Dicke model of 50 qubits

N = 50 qubits with Pauli matrices X, Y, Z couple to an untruncated mode through q = a + a† and y = ΣXᵢ/√N. In units of a's quantum,
H = a†a + 0.5ΣZᵢ + 0.4qy.
Enclose the ground energy E over all spin sectors, and ⟨q²⟩.

Bounds and percentage ranges are rounded outwards (lower ends down, upper ends up), and product states' energies are rounded up. Gaps and percentage errors come from the printed numbers.

With |A|² = A†A, a†a = |a − a†|²/4 + q²/4 − 1/2, so the commuting coordinates x = (q, y) have the potential xᵀKx/4, with K = [1, 0.8; 0.8, 0]. The qubits' splitting is Δ = 1. If their total spin were an oscillator (Holstein–Primakoff), the squared frequencies would be the eigenvalues of diag(1, 1)(K + diag(0, 1)), so z² − 2z + 0.36 = 0 and z ≈ 0.200, 1.80. The unrounded roots estimate E as (Σ√z − 2)/2 − 25 ≈ −25.10557. A product state with ⟨X⟩ = 0, and each mode in its best Gaussian state, gives E ≤ −25.00000. Ritz's method on 3321 permutation-symmetric states about it gives E ≤ −25.10459, a gain of C ≈ 0.105.

From below, subtract |A|²/4 for one operator A on each mode and each qubit, as if the ground state were a Gaussian in x.
For a: A = (a − a†) + 0.89q + 0.45y. Its commutator leaves (0.89 − 1)/2 = −0.055.
For a qubit: A = −icY + 1.01(X − y/√50) + (0.45q + 0.9y)/√50. Its own X has the weight 1.01 + (0.9 − 1.01)/50 = 1.0078, so c = 1/1.0078 ≈ 0.9922604 makes the commutator supply 0.5Z. In the sum over the group, Σ(X − y/√N)² = N − y² and its cross terms cancel, so the group costs 50(c² + 1.01²)/4 ≤ 25.05851.
Let W's rows be the linear forms in x that end each A. What is left of K is
K + diag(0, 1.01²) − WᵀW = [0.0054, −0.0055; −0.0055, 0.0076].
That is positive semidefinite, with the nonzero pivots 0.0054, 0.0020, so E ≥ −0.055 − 25.05851 = −25.11351.

With more digits, and with parts of W left out:
restriction | lower bound | gap/C | time
no x in the mode's A (adiabatic) | −25.501 | 3.8 | 9 ms
W diagonal | −25.548 | 4.2 | 8 ms
no q in the qubits' A | −25.199 | 0.90 | 9 ms
no y in the mode's A | −25.199 | 0.90 | 8 ms
no restriction | −25.10494 | 0.0033 | 9 ms
The oscillator estimate is too low by 0.60% to 0.94% of C.

Re-optimized squares give H + 0.01q² ≥ −25.09048 and H − 0.01q² ≥ −25.12016. Subtracting E ≤ −25.10459 and dividing shows 1.411 ≤ ⟨q²⟩ ≤ 1.557 in the ground state, where a's vacuum has 1.

With one thing changed, and C taken afresh in each row:
change | product state's ⟨X⟩ | its energy | oscillator estimate | E | gap/C
mode–qubit couplings × 0.25 | 0 | −25.0000000 | −25.0050638 | [−25.0050637, −25.0050627] | 2.0e-4
× 0.5 | 0 | −25.0000000 | −25.0210937 | [−25.0210793, −25.0210733] | 2.8e-4
× 0.75 | 0 | −25.000000 | −25.051317 | [−25.051213, −25.051168] | 8.8e-4
× 1.5 | 0.72 | −26.680 | unstable | [−26.919, −26.768] | 1.7
× 2 | 0.921 | −36.882 | unstable | [−37.044, −36.912] | 4.4
each N × 4 | 0 | −100.000000 | −100.105573 | [−100.105413, −100.105320] | 8.8e-4
each N × 20 | 0 | −500.000000 | −500.105573 | [−500.105545, −500.105521] | 2.3e-4